Five spins coupled to two boson modes

X and Z are Pauli matrices, a string is a product of them, and a₁ and a₂ annihilate bosons. Enclose the lowest eigenvalue E₀ of
  (a) H = Z₁Z₃ − 4X₁ − 4X₂ − 4X₃ − X₄ − X₅ + a₁†a₁ + (a₁ + a₁†)(2Z₁ + Z₃ + 2Z₄ + Z₅) + 4a₂†a₂ + (a₂ + a₂†)(2Z₂ + 2Z₃ + Z₄ + Z₅)
  (b) H = −2Z₁Z₃ − 2X₁ − 2X₂ − 3X₃ − X₄ − 3X₅ + a₁†a₁ + (a₁ + a₁†)(Z₁ + Z₃ + Z₄ + Z₅) + 2a₂†a₂ + (a₂ + a₂†)(−Z₂ − Z₃ + Z₄ + 2Z₅)
  (c) H = −Z₁Z₃ − 3X₁ − 3X₂ − 2X₃ − 4X₄ − 2X₅ + 4a₁†a₁ + (a₁ + a₁†)(Z₁ + Z₃ + Z₄ + Z₅) + a₂†a₂ + (a₂ + a₂†)(2Z₂ + 2Z₃ + 2Z₄ + Z₅)

Bounds are rounded outwards (lower ones down, upper ones up). Percentages come from the rounded numbers as printed.

(a) A mode of frequency ω that couples to a spin operator Q has ωa†a + (a + a†)Q = ω(a + Q/ω)†(a + Q/ω) − Q²/ω. The first term is nonnegative, and is dropped. Here Q²/ω is
  (2Z₁ + Z₃ + 2Z₄ + Z₅)²/1 = 10 + 4Z₁Z₃ + 8Z₁Z₄ + 4Z₁Z₅ + 4Z₃Z₄ + 2Z₃Z₅ + 4Z₄Z₅, for a₁
  (2Z₂ + 2Z₃ + Z₄ + Z₅)²/4 = 5/2 + 2Z₂Z₃ + Z₂Z₄ + Z₂Z₅ + Z₃Z₄ + Z₃Z₅ + (1/2)Z₄Z₅, for a₂
so H ≥ −25/2 + K, with K = −3Z₁Z₃ − 4X₁ − 4X₂ − 4X₃ − X₄ − X₅ − 8Z₁Z₄ − 4Z₁Z₅ − 5Z₃Z₄ − 3Z₃Z₅ − (9/2)Z₄Z₅ − 2Z₂Z₃ − Z₂Z₄ − Z₂Z₅. On any set of mutually anticommuting strings P, Σ⟨P⟩² ≤ 1, because the operator Σ⟨P⟩P has the mean Σ⟨P⟩² and squares to that same number. These inequalities can be added with weights. The weighted sets
  2 × {Z₁Z₃, X₃}
  2 × {X₂, Z₂Z₃}
  6 × {X₁, Z₁Z₄}
  1 × {X₂, Z₂Z₄}
  4 × {X₃, Z₃Z₄}
  2 × {X₁, Z₁Z₅}
  1 × {X₅, Z₁Z₅}
  1 × {X₂, Z₂Z₅}
  2 × {X₃, Z₃Z₅}
  2 × {X₄, Z₄Z₅}
  1 × {X₅, Z₄Z₅}
add up to 2⟨Z₁Z₃⟩² + 8⟨X₁⟩² + 4⟨X₂⟩² + 8⟨X₃⟩² + 2⟨X₄⟩² + 2⟨X₅⟩² + 6⟨Z₁Z₄⟩² + 3⟨Z₁Z₅⟩² + 4⟨Z₃Z₄⟩² + 2⟨Z₃Z₅⟩² + 3⟨Z₄Z₅⟩² + 2⟨Z₂Z₃⟩² + ⟨Z₂Z₄⟩² + ⟨Z₂Z₅⟩² ≤ 24. By Cauchy–Schwarz, with each squared coupling divided by its coefficient in that sum,
  ⟨K⟩² ≤ 24·(9/2 + 16/8 + 16/4 + 16/8 + 1/2 + 1/2 + 64/6 + 16/3 + 25/4 + 9/2 + (81/4)/3 + 4/2 + 1 + 1) = 1224,
so E₀ ≥ −25/2 − 6√34 ≥ −47.4858.

For an upper bound, give the spins (⟨Z⟩, ⟨X⟩) = (0.96, 0.28), (0.8, 0.6), (0.96, 0.28), (1, 0), (1, 0), so that ⟨Q⟩ is 5.88 for a₁ and 5.52 for a₂. A coherent state with a = −⟨Q⟩/ω adds −⟨Q⟩²/ω, and ⟨H⟩ = 0.96·0.96 − 4·0.28 − 4·0.6 − 4·0.28 − 34.5744 − 0.25·30.4704 = −45.9104.

Hence −47.4858 ≤ E₀ ≤ −45.9104, a gap of 3.4% of the trial energy's depth below the mean over all spin states with no bosons (at 0).

(b) Here Q²/ω is
  (Z₁ + Z₃ + Z₄ + Z₅)²/1 = 4 + 2Z₁Z₃ + 2Z₁Z₄ + 2Z₁Z₅ + 2Z₃Z₄ + 2Z₃Z₅ + 2Z₄Z₅, for a₁
  (−Z₂ − Z₃ + Z₄ + 2Z₅)²/2 = 7/2 + Z₂Z₃ − Z₂Z₄ − 2Z₂Z₅ − Z₃Z₄ − 2Z₃Z₅ + 2Z₄Z₅, for a₂
so H ≥ −15/2 + K, with K = −4Z₁Z₃ − 2X₁ − 2X₂ − 3X₃ − X₄ − 3X₅ − 2Z₁Z₄ − 2Z₁Z₅ − Z₃Z₄ − 4Z₄Z₅ − Z₂Z₃ + Z₂Z₄ + 2Z₂Z₅. The weighted sets
  1 × {Z₁Z₃, X₁}
  8 × {Z₁Z₃, X₃}
  2 × {X₂, Z₂Z₃}
  4 × {X₁, Z₁Z₄}
  2 × {X₂, Z₂Z₄}
  2 × {X₃, Z₃Z₄}
  1 × {X₁, Z₁Z₅}
  3 × {X₅, Z₁Z₅}
  2 × {X₂, Z₂Z₅}
  2 × {X₅, Z₂Z₅}
  3 × {X₄, Z₄Z₅}
  5 × {X₅, Z₄Z₅}
add up to 9⟨Z₁Z₃⟩² + 6⟨X₁⟩² + 6⟨X₂⟩² + 10⟨X₃⟩² + 3⟨X₄⟩² + 10⟨X₅⟩² + 4⟨Z₁Z₄⟩² + 4⟨Z₁Z₅⟩² + 2⟨Z₃Z₄⟩² + 8⟨Z₄Z₅⟩² + 2⟨Z₂Z₃⟩² + 2⟨Z₂Z₄⟩² + 4⟨Z₂Z₅⟩² ≤ 35. By Cauchy–Schwarz,
  ⟨K⟩² ≤ 35·(16/9 + 4/6 + 4/6 + 9/10 + 1/3 + 9/10 + 4/4 + 4/4 + 1/2 + 16/8 + 1/2 + 1/2 + 4/4) = 7399/18,
so E₀ ≥ −27.7746.

For an upper bound, give the spins (⟨Z⟩, ⟨X⟩) = (−0.96, 0.28), (0.8, 0.6), (−0.96, 0.28), (−1, 0), (−0.96, 0.28), so that ⟨Q⟩ is −3.88 for a₁ and −2.76 for a₂. Then ⟨H⟩ = −2·(−0.96)·(−0.96) − 2·0.28 − 2·0.6 − 3·0.28 − 3·0.28 − 15.0544 − 0.5·7.6176 = −24.1464.

Hence −27.7746 ≤ E₀ ≤ −24.1464, a gap of 15% of the trial energy's depth below the mean over all spin states with no bosons (at 0).

(c) Here Q²/ω is
  (Z₁ + Z₃ + Z₄ + Z₅)²/4 = 1 + (1/2)Z₁Z₃ + (1/2)Z₁Z₄ + (1/2)Z₁Z₅ + (1/2)Z₃Z₄ + (1/2)Z₃Z₅ + (1/2)Z₄Z₅, for a₁
  (2Z₂ + 2Z₃ + 2Z₄ + Z₅)²/1 = 13 + 8Z₂Z₃ + 8Z₂Z₄ + 4Z₂Z₅ + 8Z₃Z₄ + 4Z₃Z₅ + 4Z₄Z₅, for a₂
so H ≥ −14 + K, with K = −(3/2)Z₁Z₃ − 3X₁ − 3X₂ − 2X₃ − 4X₄ − 2X₅ − (1/2)Z₁Z₄ − (1/2)Z₁Z₅ − (17/2)Z₃Z₄ − (9/2)Z₃Z₅ − (9/2)Z₄Z₅ − 8Z₂Z₃ − 8Z₂Z₄ − 4Z₂Z₅. The weighted sets
  3 × {Z₁Z₃, X₁}
  10 × {X₂, Z₂Z₃}
  1 × {X₁, Z₁Z₄}
  1 × {X₂, Z₂Z₄}
  9 × {X₄, Z₂Z₄}
  9 × {X₃, Z₃Z₄}
  2 × {X₄, Z₃Z₄}
  1 × {X₁, Z₁Z₅}
  2 × {X₂, Z₂Z₅}
  3 × {X₅, Z₂Z₅}
  6 × {X₅, Z₃Z₅}
  6 × {X₄, Z₄Z₅}
add up to 3⟨Z₁Z₃⟩² + 5⟨X₁⟩² + 13⟨X₂⟩² + 9⟨X₃⟩² + 17⟨X₄⟩² + 9⟨X₅⟩² + ⟨Z₁Z₄⟩² + ⟨Z₁Z₅⟩² + 11⟨Z₃Z₄⟩² + 6⟨Z₃Z₅⟩² + 6⟨Z₄Z₅⟩² + 10⟨Z₂Z₃⟩² + 10⟨Z₂Z₄⟩² + 5⟨Z₂Z₅⟩² ≤ 53. By Cauchy–Schwarz,
  ⟨K⟩² ≤ 53·((9/4)/3 + 9/5 + 9/13 + 4/9 + 16/17 + 4/9 + (1/4)/1 + (1/4)/1 + (289/4)/11 + (81/4)/6 + (81/4)/6 + 64/10 + 64/10 + 16/5) = 809172677/437580,
so E₀ ≥ −57.0024.

For an upper bound, give the spins (⟨Z⟩, ⟨X⟩) = (−0.6, 0.8), (−1, 0), (−1, 0), (−1, 0), (−1, 0), so that ⟨Q⟩ is −3.6 for a₁ and −7 for a₂. Then ⟨H⟩ = −(−0.6)·(−1) − 3·0.8 − 0.25·12.96 − 49 = −55.24.

Hence −57.0024 ≤ E₀ ≤ −55.24, a gap of 3.2% of the trial energy's depth below the mean over all spin states with no bosons (at 0).